Delsarte–Yudin and Cohn–Woo three-point bounds for 50 particles on the sphere S⁷ with the logarithmic repulsion −ln r

N = 50 classical particles lie on the unit sphere in ℝ⁸, and r is the chord between two. The energy E sums −ln r over all 1225 pairs, and E₀ is its minimum.

Bounds are rounded outwards (lower ones down, upper ones up). The percentages that pairs and triples leave or close come from the printed bounds, and shares of the slack are rounded so that they add up.

With t = x·y = 1 − r²/2, a pair has f(t) = −½ ln(2 − 2t). The zonal polynomials of S⁷ are P₁ = t, P₂ = (8t² − 1)/7, P₃ = (10t³ − 3t)/7, P₄ = (40t⁴ − 20t² + 1)/21, P₅ = (56t⁵ − 40t³ + 5t)/21, … By the addition theorem, each structure factor S_k = 1 + (1/25) Σ_pairs P_k(t) is a sum of squares. For h = Σ c_k P_k,
E = 1250 c₀ − 25 h(1) + Σ_pairs (f − h) + 25 Σ_(k≥1) c_k S_k,
so E₀ ≥ 1250 c₀ − 25 h(1) if h ≤ f and c₁, c₂, … ≥ 0.

Where should h touch f? The uniform moments are ⟨t^j⟩ = 0, 1/8, 0, 3/80, 0, … If S₁ to S_m vanished, a particle's 49 partners would have Σ t^j = 50⟨t^j⟩ − 1 = −1, 21/4, −1, 7/8, −1, … up to j = m. Rule m, the Gauss or Radau quadrature for these sums, puts w partners at each root t of a polynomial. As f's derivatives are nonnegative, its Hermite interpolant there is an h ≤ f. Each has c_k ≥ 0, and proves E₀ ≥ 25 Σ w f. The last column is the rule's own 1 + Σ w P_(m+1)(t), which no real configuration can make negative. All entries are calculated from the unrounded t and w.
m | polynomial | t (w) | f(t) | lower bound | S_(m+1)
1 | 49t + 1 | −0.020 (49) | −0.3567 | −437.0 | −6.0
2 | (t + 1)(192t − 17) | −1 (4.9), 0.089 (44.1) | −0.6931, −0.3002 | −415.95 | −5.5
3 | 164t² + 28t − 17 | −0.418 (19.72), 0.248 (29.28) | −0.5214, −0.2043 | −406.557 | −0.30
4 | (t + 1)(170t² + 22t − 17) | −1 (0.29), −0.387 (20.58), 0.258 (28.13) | −0.6931, −0.5103, −0.1973 | −406.303 | 1.5
At m = 5, 30t³ + 140t² + 19t − 14 has a root outside (−1, 1). Rule 4 has S₆ = 2.3, S₇ = 0.16, S₈ = 0.81, S₉ = 0.97, S₁₀ = 1.4, and nothing negative up to k = 18, so by duality those degrees add nothing.

For an explicit h of degree 4, round the nodes to −1, −0.4, −0.4, 0.3, 0.3 (doubled where h is tangent). Calculated unrounded and shown to 6 decimals, f's divided differences are
order 0: −0.693147, −0.51481, −0.51481, −0.168236, −0.168236
order 1: 0.297229, 0.357143, 0.495105, 0.714286
order 2: 0.099856, 0.197089, 0.313115
order 3: 0.074794, 0.165752
order 4: 0.069967
h = −0.693147 + 0.297229(t + 1) + 0.099856(t + 1)(t + 0.4) + 0.074794(t + 1)(t + 0.4)² + 0.069967(t + 1)(t + 0.4)²(t − 0.3)
= −0.347367 + 0.499875t + 0.263872t² + 0.179745t³ + 0.069967t⁴
= −0.311759 + 0.553798 P₁ + 0.261499 P₂ + 0.125822 P₃ + 0.036733 P₄.
Here f − h = (t + 1)(t + 0.4)²(t − 0.3)² f⁽⁵⁾(ξ)/120 ≥ 0, h(1) = 0.66609 and E₀ ≥ −406.36.

Could real particles follow rule 4? Call its shells A, B, C. The polynomials ℓ_a = Σ ℓ_ak P_k that are 1 on shell a and 0 on the others are 0.0324 + 0.1679 P₁ + 1.1355 P₂, 0.3365 − 1.8763 P₁ − 2.2129 P₂, 0.631 + 1.7084 P₁ + 1.0774 P₂. Sums of their products would be uniform averages, so a pair in shell c, at t, would carry 50 Σ ℓ_ak ℓ_bk P_k(t)/n_k − ℓ_a(1)δ_bc − ℓ_b(1)δ_ac triangles with the other sides a and b, where n_k = 1, 8, 35 counts harmonics. The table uses the unrounded t and ℓ, and takes each triangle on one of its sides.
ab on c | Gram determinant | count
AA on A | −4 | −0.953
AB on A | −1.925 | 2.678
AC on A | −0.55 | −2.439
BB on A | −0.601 | −9.345
BC on A | −0.017 | 27.247
CC on A | −0.266 | 3.326
BB on B | 0.433 | 4.843
BC on B | 0.711 | 14.867
CC on B | 0.665 | 12.888
CC on C | 0.835 | 17.672
The count is negative for AA on A, AC on A and BB on A. The count is positive, although a negative determinant forbids the triangle, for AB on A, BC on A and CC on A.

For three distinct particles x, y, z let u = x·y, v = x·z, p = y·z − uv and q = (1 − u²)(1 − v²). The zonal polynomials of the azimuths about x become Q₀ = 1, Q₁ = p, Q₂ = (7p² − q)/6, Q₃ = (3p³ − pq)/2, Q₄ = (33p⁴ − 18p²q + q²)/16, Q₅ = (143p⁵ − 110p³q + 15pq²)/48, … Averaged over triples, M_k[i, j] = 48⟨u^i v^j Q_k⟩ + ⟨u^(i+j) (1 − u²)^k⟩ is positive semidefinite, by the same addition theorem, and the Gram determinant requires q ≥ p². A semidefinite program adds this up to total degree D, and interval arithmetic verifies its bound.
D | moments | nearest shells t (w) with w > 0.06, uncertified | lower bound | seconds
8 | 40 | −1 (0.1), −0.86 (0.4), −0.38 (20.5), 0.26 (28) | −406.265 | 0.8
10 | 66 | −0.79 (0.8), −0.38 (19.1), −0.13 (1.6), 0.26 (27.4) | −406.233 | 1.4
12 | 101 | …, −0.86 (0.1), −0.52 (7.2), −0.3 (14.1), 0.11 (1.7), 0.27 (25.8) | −406.211 | 5.2
14 | 146 | …, −0.56 (4.5), −0.35 (15.3), −0.1 (1.7), 0.2 (6.9), 0.28 (20.4) | −406.201 | 11
16 | 203 | …, −0.38 (8.9), −0.27 (7.5), 0.14 (2.7), 0.27 (24.1), 0.37 (0.9) | −406.199 | 33

The best of 1000 numerical descents has, numerically, 24 kinds of site, with t from −0.646 to 0.498. Its verified energy gives −406.199 ≤ E₀ ≤ −405.950. Random positions average −377.71, so the correlation energy (the amount that the upper bound saves) is 28.24. Pairs alone leave 1.3% of the correlation energy. Triples close 10.8% of that at D = 8, 19.8% at D = 10, 26.1% at D = 12, 28.9% at D = 14 and 29.5% at D = 16, leaving 0.88%.

At D = 10 the gain over pairs (uncertified) falls to 87% without M₀, 16% without M₁, 36% without M₂ and 32% without M₃. It stays above 95% without any one of q ≥ p², M₄ and M₅. At D = 16, S₁ to S₆ are 0, 0, 0, 0.018, 1.7, 1.8 in the relaxed optimum (where 0 means under 10⁻⁴) and 0, 0.00013, 0.0079, 0.081, 1.8, 1.5 in the trial. On the trial, the certificate's slack comes from M₃ (34%), penalized triangles (27%), M₂ (18%), M₄ (11%) and smaller terms (10%). No pair's slack can exceed the gap, so interval bounds on it show that a ground state has every r ≥ 0.18.